Certifying the spin gap of a C₁₂H₁₂ hydrocarbon with one square in the Pariser–Parr–Pople model

The molecule is C₁₂H₁₂, with the SMILES C=CC(=C)C(=C)C=CC1=CC=C1. Its 12 carbons, numbered in that order, have one π orbital each, and the 12 bonds are 1–2–3–4, 5–6, 7–8–9–10–11–12, 3–5, 5–7 and 9–12. The Hamiltonian is H = −Σ tᵢⱼhᵢⱼ + U Σ nᵢ↑nᵢ↓ + Σ Vᵢⱼ(nᵢ − 1)(nⱼ − 1), where hᵢⱼ = Σσ (c†ᵢσ cⱼσ + h.c.) hops along a bond. The hopping tᵢⱼ is 2.6 eV on 1–2, 3–4, 5–6 and 7–8, 2.2 eV on 2–3, 3–5, 5–7 and 8–9, and 2.4 eV on the other bonds, with U = 11.26 eV. The geometry is idealized as flat, with bonds of 1.4 Å, regular rings, radial bonds from the rings and 120° angles in the chains; 1–2–3–5, 2–3–5–7, 3–5–7–8, 5–7–8–9 and 7–8–9–12 are trans. The last sum has each pair of atoms once. At r Å apart, Vᵢⱼ is Ohno's form U/√(1 + (Ur/14.4)²) rounded to 0.01 eV, which at the shortest distances gives 7.59 eV at 1.40 Å, 6.11 eV at 1.98 Å and 5.25 eV at 2.425 Å.

For 12 π electrons in this finite lattice model, E(S) is the lowest energy with total spin S. Which spin lies lowest, and by how much?

Bounds are rounded outwards (lower ones down, upper ones up). Gaps and ratios come from the rounded numbers.

The Hückel levels are ±5.277, ±4.816, ±3.370, ±2.208, ±1.474 and 0 (twice) eV, so 12 free electrons leave an open shell, with two in the two orbitals at 0 eV. Atoms 1, 3, 6, 7, 9 and 11 form one sublattice, against six in the other, so Ovchinnikov's rule suggests S = 0. The table has the first four of the seven possible spins.

S | multiplets | free electrons | E(S) ≤ (Lanczos vector)
0 | 226,512 | −34.29 | −24.837
1 | 382,239 | −34.29 | −24.534
2 | 196,625 | −31.34 | −22.134
3 | 44,044 | −26.93 | −18.855

The trial states suggest Δ = E(1) − E(0) ≈ 0.303 eV, but a positive lower bound on Δ needs a lower bound on E(1) above −24.837 eV. We minimize ⟨H⟩ over moments for which ⟨A†B⟩ is a positive semidefinite matrix, and verify the dual solution in interval arithmetic. The sector enters as ⟨A†Z⟩ = 0 for Z = Σnᵢ − 12 and the total Sᶻ − S and S⁺, which annihilate a multiplet's top state. Moments are averaged over particle–hole conjugation. Rung 0 draws A and B from 1, cᵢσ, nᵢ, nᵢ↑nᵢ↓, cᵢ↑cᵢ↓ and the spins Sᵢ, and each later rung adds a family, all together with adjoints, spin-rotated images and i ↔ j.

rung | added | moments | seconds | E(0) ≥ | E(1) ≥ | Δ ≥ | Δ ≤
0 | – | 312 and 552 | 0.3 | −34.289 | −34.289 | −9.452 | 9.755
1 | nᵢ↓cᵢ↑ on the 12 atoms | 408 and 750 | 0.6 | −29.404 | −29.023 | −4.186 | 4.870
2 | c†ᵢσ cⱼσ′ and cᵢσ cⱼσ′ on the 12 bonds | 873 and 1860 | 5.5 | −26.535 | −25.718 | −0.881 | 2.001
3 | Sᶻᵢcⱼ↑ + S⁻ᵢcⱼ↓ on the 12 bonds | 1215 and 2544 | 13 | −25.656 | −25.248 | −0.411 | 1.122
4 | nᵢcⱼ↑ on the 12 bonds | 1761 and 3649 | 37 | −25.395 | −24.991 | −0.154 | 0.861

No rung proves Δ > 0: the last leaves 0.457 eV between the bounds on E(1), which is 1.5 times the expected gap. The differences of each rung's two lower bounds, 0.381, 0.817, 0.408 and 0.404 eV from rung 1 on, are only estimates. At rung 2, a rotation-invariant mixture with only ⟨S²⟩ ≥ 2 has 873 moments and gives E(1) ≥ −26.432 eV, a loss of 0.714 eV. Keeping Sᶻ = 1 but dropping the condition on S⁺ gives −25.725 eV, a loss of 0.007 eV.

Some uncertified moments at rung 4, beside the trial states', are:

moment | S = 0, optimum | S = 0, trial | S = 1, optimum | S = 1, trial
⟨Sᶻ₁⟩ | 0.000 | 0.000 | 0.010 | 0.002
⟨Sᶻ₂⟩ | 0.000 | 0.000 | 0.0004 | −0.001
⟨Sᶻ₃⟩ | 0.000 | 0.000 | 0.007 | 0.006
⟨Sᶻ₄⟩ | 0.000 | 0.000 | 0.022 | −0.010
⟨Sᶻ₅⟩ | 0.000 | 0.000 | −0.017 | −0.028
⟨Sᶻ₆⟩ | 0.000 | 0.000 | 0.116 | 0.074
⟨Sᶻ₇⟩ | 0.000 | 0.000 | 0.117 | 0.130
⟨Sᶻ₈⟩ | 0.000 | 0.000 | −0.026 | −0.055
⟨h₁₂⟩ | 1.774 | 1.788 | 1.756 | 1.788
⟨h₂₃⟩ | 0.647 | 0.617 | 0.672 | 0.617
⟨h₃₄⟩ | 1.668 | 1.701 | 1.620 | 1.701
⟨h₃₅⟩ | 0.628 | 0.566 | 0.661 | 0.566
⟨h₅₆⟩ | 1.565 | 1.664 | 1.520 | 1.650
⟨h₅₇⟩ | 0.809 | 0.687 | 0.821 | 0.709
⟨h₇₈⟩ | 1.481 | 1.566 | 1.448 | 1.520
⟨h₈₉⟩ | 0.979 | 0.850 | 0.993 | 0.906
electrons per orbital at −2.208 | 1.914 | 1.903 | 1.912 | 1.908
electrons per orbital at −1.474 | 1.885 | 1.882 | 1.826 | 1.885
electrons per orbital at 0.000 | 1.000 | 1.000 | 1.000 | 1.000
electrons per orbital at 1.474 | 0.115 | 0.118 | 0.174 | 0.115